Handy–Bessis bounds for the asymmetric double well x⁶ − 5x⁴ − 0.25x

A particle on the whole line has H = p² + V, with V = x⁶ − 5x⁴ − 0.25x and ħ = 2m = 1. V has a local minimum of −19.0 at x ≈ 1.83; a local minimum of −18.1 at x ≈ −1.82; a local maximum of 0.0437 at x ≈ −0.233. Bound the lowest level, E₀.

Bounds, including derived ones, are rounded outwards (lower ones down, upper ones up). Widths come from the printed numbers.

The lowest state has no node, so μₜ = ∫xᵗψ dx are the moments of a positive measure. For a test function h, (H − E)h = R with
  R = −h″ + (x⁶ − 5x⁴ − 0.25x − E)h.
At E = E₀, ∫Rψ dx = 0. Taking h = xᵗ gives
  μₜ₊₆ − 5μₜ₊₄ − 0.25μₜ₊₁ − Eμₜ − t(t − 1)μₜ₋₂ = 0
With μ₀ = 1, in terms of E, μ₁, μ₂, μ₃, μ₄ and μ₅,
  μ₆ = E + 0.25μ₁ + 5μ₄
  μ₇ = Eμ₁ + 0.25μ₂ + 5μ₅
  μ₈ = 2 + 5E + 1.25μ₁ + Eμ₂ + 0.25μ₃ + 25μ₄
  μ₉ = 6μ₁ + 5Eμ₁ + 1.25μ₂ + Eμ₃ + 0.25μ₄ + 25μ₅

Their Hankel matrix must be positive. For instance,
  μ₄μ₆ − μ₅² = Eμ₄ + 0.25μ₁μ₄ + 5μ₄² − μ₅² ≥ 0
Where that fails, some h has R > 0, which the integral above forbids at E₀. At E = −16,
  h = x⁶ − 14x⁴ + 4x³ + 49x² − 28x + 10
  h″ = 30x⁴ − 168x² + 24x + 98
  R = x¹² − 19x¹⁰ + 4x⁹ + 119x⁸ − 48.25x⁷ − 219x⁶ + 143.5x⁵ − 305x⁴ + 51.75x³ + 959x² − 474.5x + 62
R is positive, with minimum 0.79 at x ≈ 1.85. As h > 0 too, the local energy E + R/h exceeds E, and E₀ > −16 (Barta).
The table has the best bounds found as more moments are used, each with an exactly checked h. Diagonalization guides the search for E. The interval's width is relative to the first excitation energy, E₁ − E₀ ≈ 0.841.

moments up to | matrix size | E₀ | width | seconds
x⁶ | 4 | ≥ −19.00 | — | 0.02
x⁸ | 5 | ≥ −19.00 | — | 0.02
x¹⁰ | 6 | ≥ −18.74 | — | 0.03
x¹² | 7 | [−15.79, 0.54] | 19 | 0.04
x¹⁴ | 8 | [−13.90, −1.24] | 15 | 0.04
x¹⁶ | 9 | [−13.41, −7.94] | 6.5 | 0.05
x²⁰ | 11 | [−11.88, −9.09] | 3.3 | 0.08
x²⁴ | 13 | [−11.61, −11.27] | 0.40 | 0.1
x²⁸ | 15 | [−11.51, −11.401] | 0.13 | 0.1
x³² | 17 | [−11.455, −11.429] | 0.031 | 0.2
x⁴⁰ | 21 | [−11.44616, −11.4449] | 0.0015 | 0.4

Any positive factor may multiply both the measure and the test function, which changes the recursion. With moments up to x²⁴, and factors scaled to the diagonalized state's size:

factor | E₀ | width
exp(−0.04x²) | [−11.62, −11.29] | 0.39
exp(−0.1x²) | [−11.63, −11.32] | 0.37
exp(−0.2x²) | [−11.64, −11.35] | 0.34
exp(−0.005x⁴) | [−11.60, −11.30] | 0.36
exp(−0.014x⁴) | [−11.59, −11.36] | 0.27
exp(−0.03x⁴) | [−11.55, −11.405] | 0.17

With the factor exp(−0.03x⁴),
  R = −h″ + 0.24x³h′ + (0.9856x⁶ − 5x⁴ + 0.36x² − 0.25x − E)h
  0.9856μₜ₊₆ − 5μₜ₊₄ + 0.12(2t + 3)μₜ₊₂ − 0.25μₜ₊₁ − Eμₜ − t(t − 1)μₜ₋₂ = 0

moments up to | E₀ with this factor | width | seconds
x⁶ | ≥ −18.35 | — | 0.02
x⁸ | [−17.36, 0.46] | 21 | 0.03
x¹⁰ | [−16.66, −2.51] | 17 | 0.03
x¹² | [−16.08, −2.51] | 16 | 0.04
x¹⁴ | [−12.80, −2.51] | 12 | 0.05
x¹⁶ | [−12.76, −7.77] | 5.9 | 0.05
x²⁰ | [−11.77, −10.84] | 1.1 | 0.08
x²⁴ | [−11.55, −11.405] | 0.17 | 0.1
x²⁸ | [−11.455, −11.420] | 0.042 | 0.1
x³² | [−11.4503, −11.4436] | 0.0080 | 0.2
x⁴⁰ | [−11.44587, −11.44563] | 2.9×10⁻⁴ | 0.3

Let E* be the lowest level for V = x⁶ − 5x⁴ − 0.125x. With test functions exp(−0.03x⁴) h,
  R = −h″ + 0.24x³h′ + (0.9856x⁶ − 5x⁴ + 0.36x² − 0.125x − E)h
  0.9856μₜ₊₆ − 5μₜ₊₄ + 0.12(2t + 3)μₜ₊₂ − 0.125μₜ₊₁ − Eμₜ − t(t − 1)μₜ₋₂ = 0
  μ₆ = (5000E + 625μ₁ − 1800μ₂ + 25000μ₄)/4928
  μ₇ = (5000Eμ₁ + 625μ₂ − 3000μ₃ + 25000μ₅)/4928
  μ₈ = (6160000 + 15625000E + 1953125μ₁ − 5625000μ₂ + 3080000Eμ₂ + 385000μ₃ + 75537800μ₄)/3035648
Moments up to x⁴⁰ put E* in [−11.23539, −11.23512], and E* − E₀ in [0.21024, 0.21075].